The low levels of He₂H⁴⁺ as a piece of the body-centred cubic lattice

Nuclei 1–3, of charges 1, 2, 2, are fixed at (0,0,1), (1,1,0) and (1,1,2), in units of 2.5/√3. An electron in ℝ³, at distances r₁, r₂, r₃ from them, has H = −½Δ − 1/r₁ − 2/r₂ − 2/r₃ in atomic units. Which levels lie below −1.445, and in what order?

Bounds are rounded outwards (lower ones down, upper ones up). Gaps come from the printed bounds.

The point group C₂v makes the sites within {2,3} equivalent. Its 4 symmetry sectors are named here by a function that belongs to each, about the centroid, (s) being the invariant one. The second level of (s) is called 2(s). One s orbital on each of the 3 sites spans 2×(s) and (z), and the 9 p orbitals span 3×(s), 3×(z), 2×(x−y) and (z(x−y)).

The table gives the distances Rᵢⱼ and, from their unrounded values, the potential of the other charges Zⱼ and ⟨H⟩ (rounded up) in each nucleus's own 1s orbital.
site | to 1 | to 2 | to 3 | Σ Zⱼ/Rᵢⱼ | 1s energy
1 | 0 | 2.5 | 2.5 | 1.60 | −2.06
2 | 2.5 | 0 | 2.89 | 1.09 | −3.09

By Birman–Schwinger, the levels below −(1.7)²/2 are as many as the eigenvalues above 1.7 of Σ ZᵢPᵢₙ/n, where Zᵢ is site i's charge and Pᵢₙ projects on its shell n of Sturmians (hydrogen orbitals with exponent 1.7) in the inner product of −½Δ + 1.445. Past shell N, replacing 1/n by 0 can only lower that count, and by 1/(N+1) only raise it. The larger count is finite once 5/(N+1) < 1.7, from N = 2 on. Interval arithmetic gives these numbers of levels in each sector, and of states in all:
N | (s) | (z) | (x−y) | others | states | time
2 | 1–7 | 1–5 | 0–2 | 0–1 | 2–15 | 8 ms
3 | 2–5 | 1–3 | 0–1 | 0–1 | 3–10 | 10 ms
4 | 2–3 | 1–2 | 1 | 0 | 4–6 | 10 ms
6 | 3 | 1 | 1 | 0 | 5 | 20 ms
So exactly 5 states, not counting spin, lie below −1.445.

Moving the exponent from 1.7 until a count changes encloses each level E.
level | N=4 (40 ms) | N=8 (0.1 s) | N=15 (2.8 s) | functions | last gap/(−E)
1(s) | [−3.49, −2.81] | [−3.23, −3.09] | [−3.181, −3.153] | 1052 | 0.9%
2(s) | [−2.17, −1.85] | [−2.067, −2.023] | [−2.0517, −2.0427] | 1052 | 0.4%
3(s) | [−1.72, −1.27] | [−1.612, −1.563] | [−1.5949, −1.5855] | 1052 | 0.6%
1(z) | [−3.43, −2.52] | [−3.12, −2.95] | [−3.063, −3.028] | 988 | 1%
1(x−y) | [−1.632, −1.532] | [−1.6071, −1.6008] | [−1.60550, −1.60488] | 868 | 0.04%
Of 7 pairs of levels in different sectors, these columns order 5, 5 and 7. N = 15 proves 1(s) < 1(z) < 2(s) < 1(x−y) < 3(s).

The first excitation, to 1(z), costs between 0.0900 and 0.153.

With all lengths times 2, N = 15 gives 1(s) in [−2.60, −2.48], 1(z) in [−2.60, −2.48], 2(s) in [−1.364, −1.353], 1(x−y) in [−1.0794, −1.0759] and 3(s) in [−1.208, −1.192]. So on the way 1(x−y) crosses 3(s).